Testing the pair occupations of five fermion modes

Let pᵢ = ⟨nᵢ⟩ and pᵢⱼ = ⟨nᵢnⱼ⟩, in percent. Does any state, with any mixture of particle numbers, have these values?
  (a) p₁ = 12, p₂ = 32, p₃ = 32, p₄ = 30, p₅ = 42, p₁₂ = 0, p₁₃ = 0, p₁₄ = 0, p₁₅ = 0, p₂₃ = 2, p₂₄ = 4, p₂₅ = 16, p₃₄ = 6, p₃₅ = 10, p₄₅ = 6
  (b) p₁ = 66, p₂ = 42, p₃ = 76, p₄ = 44, p₅ = 76, p₁₂ = 20, p₁₃ = 42, p₁₄ = 38, p₁₅ = 58, p₂₃ = 42, p₂₄ = 6, p₂₅ = 26, p₃₄ = 28, p₃₅ = 60, p₄₅ = 44
  (c) p₁ = 25, p₂ = 55, p₃ = 60, p₄ = 35, p₅ = 35, p₁₂ = 5, p₁₃ = 0, p₁₄ = 0, p₁₅ = 0, p₂₃ = 35, p₂₄ = 10, p₂₅ = 35, p₃₄ = 35, p₃₅ = 35, p₄₅ = 10
  (d) p₁ = 40, p₂ = 35, p₃ = 85, p₄ = 50, p₅ = 80, p₁₂ = 35, p₁₃ = 40, p₁₄ = 25, p₁₅ = 20, p₂₃ = 35, p₂₄ = 20, p₂₅ = 20, p₃₄ = 50, p₃₅ = 65, p₄₅ = 45

(a) A two-body density matrix must obey the N-representability conditions D, G and Q. Their diagonal parts say that a pair's four outcomes have nonnegative probabilities, pᵢⱼ, pᵢ − pᵢⱼ, pⱼ − pᵢⱼ and 100 − pᵢ − pⱼ + pᵢⱼ:
modes | both | first only | second only | neither
1 2 | 0 | 12 | 32 | 56
1 3 | 0 | 12 | 32 | 56
1 4 | 0 | 12 | 30 | 58
1 5 | 0 | 12 | 42 | 46
2 3 | 2 | 30 | 30 | 38
2 4 | 4 | 28 | 26 | 42
2 5 | 16 | 16 | 26 | 42
3 4 | 6 | 26 | 24 | 44
3 5 | 10 | 22 | 32 | 36
4 5 | 6 | 24 | 36 | 34
For three modes, the unknown ⟨nᵢnⱼnₖ⟩ cancels between opposite outcomes. All three agree with probability 100 − pᵢ − pⱼ − pₖ + pᵢⱼ + pᵢₖ + pⱼₖ (the T1 condition), and i alone differs with pᵢ − pᵢⱼ − pᵢₖ + pⱼₖ (T2):
modes | agree | each alone differs
1 2 3 | 26 | 14, 30, 30
1 2 4 | 30 | 16, 28, 26
1 2 5 | 30 | 28, 16, 26
1 3 4 | 32 | 18, 26, 24
1 3 5 | 24 | 22, 22, 32
1 4 5 | 22 | 18, 24, 36
2 3 4 | 18 | 32, 28, 22
2 3 5 | 22 | 24, 36, 18
2 4 5 | 22 | 18, 36, 24
3 4 5 | 18 | 22, 28, 32

All pass. But X = 2n₁ + n₂ + n₃ + n₄ + n₅ − 1 is a whole number, so X(X − 1)/2 ≥ 0. As n² = n, its mean in percent would be
  100 − p₁ − p₂ − p₃ − p₄ − p₅ + 2p₁₂ + 2p₁₃ + 2p₁₄ + 2p₁₅ + p₂₃ + p₂₄ + p₂₅ + p₃₄ + p₃₅ + p₄₅ = 100 − 12 − 32 − 32 − 30 − 42 + 2 + 4 + 16 + 6 + 10 + 6 = −4,
so no state has these values.

(b) For pairs:
modes | both | first only | second only | neither
1 2 | 20 | 46 | 22 | 12
1 3 | 42 | 24 | 34 | 0
1 4 | 38 | 28 | 6 | 28
1 5 | 58 | 8 | 18 | 16
2 3 | 42 | 0 | 34 | 24
2 4 | 6 | 36 | 38 | 20
2 5 | 26 | 16 | 50 | 8
3 4 | 28 | 48 | 16 | 8
3 5 | 60 | 16 | 16 | 8
4 5 | 44 | 0 | 32 | 24
For triples:
modes | agree | each alone differs
1 2 3 | 20 | 46, 22, 12
1 2 4 | 12 | 14, 54, 20
1 2 5 | 20 | 14, 54, 12
1 3 4 | 22 | 14, 44, 20
1 3 5 | 42 | 26, 32, 0
1 4 5 | 54 | 14, 20, 12
2 3 4 | 14 | 22, 12, 52
2 3 5 | 34 | 34, 0, 32
2 4 5 | 14 | 54, 20, 12
3 4 5 | 36 | 32, 32, 0

All pass, and a mixture of occupations has these values: 12% 00101, 16% 01100, 6% 01111, 8% 10000, 16% 10011, 22% 10111, 20% 11101.

(c) For pairs:
modes | both | first only | second only | neither
1 2 | 5 | 20 | 50 | 25
1 3 | 0 | 25 | 60 | 15
1 4 | 0 | 25 | 35 | 40
1 5 | 0 | 25 | 35 | 40
2 3 | 35 | 20 | 25 | 20
2 4 | 10 | 45 | 25 | 20
2 5 | 35 | 20 | 0 | 45
3 4 | 35 | 25 | 0 | 40
3 5 | 35 | 25 | 0 | 40
4 5 | 10 | 25 | 25 | 40
For triples:
modes | agree | each alone differs
1 2 3 | 0 | 55, 15, 30
1 2 4 | 0 | 30, 40, 30
1 2 5 | 25 | 55, 15, 5
1 3 4 | 15 | 60, 25, 0
1 3 5 | 15 | 60, 25, 0
1 4 5 | 15 | 35, 25, 25
2 3 4 | 30 | 45, 0, 25
2 3 5 | 55 | 20, 25, 0
2 4 5 | 30 | 20, 50, 0
3 4 5 | 50 | 0, 25, 25

All pass, and a mixture of occupations has these values: 25% 00110, 15% 01000, 25% 01101, 10% 01111, 20% 10000, 5% 11000.

(d) For pairs:
modes | both | first only | second only | neither
1 2 | 35 | 5 | 0 | 60
1 3 | 40 | 0 | 45 | 15
1 4 | 25 | 15 | 25 | 35
1 5 | 20 | 20 | 60 | 0
2 3 | 35 | 0 | 50 | 15
2 4 | 20 | 15 | 30 | 35
2 5 | 20 | 15 | 60 | 5
3 4 | 50 | 35 | 0 | 15
3 5 | 65 | 20 | 15 | 0
4 5 | 45 | 5 | 35 | 15
For triples:
modes | agree | each alone differs
1 2 3 | 50 | 0, 5, 45
1 2 4 | 55 | 0, 5, 40
1 2 5 | 20 | 5, 0, 75
1 3 4 | 40 | 25, 20, 15
1 3 5 | 20 | 45, 0, 35
1 4 5 | 20 | 40, 0, 40
2 3 4 | 35 | 30, 20, 15
2 3 5 | 20 | 45, 5, 30
2 4 5 | 20 | 40, 5, 35
3 4 5 | 45 | 15, 20, 20

All pass, and a mixture of occupations has these values: 15% 00001, 20% 00101, 25% 00111, 5% 10110, 15% 11100, 20% 11111.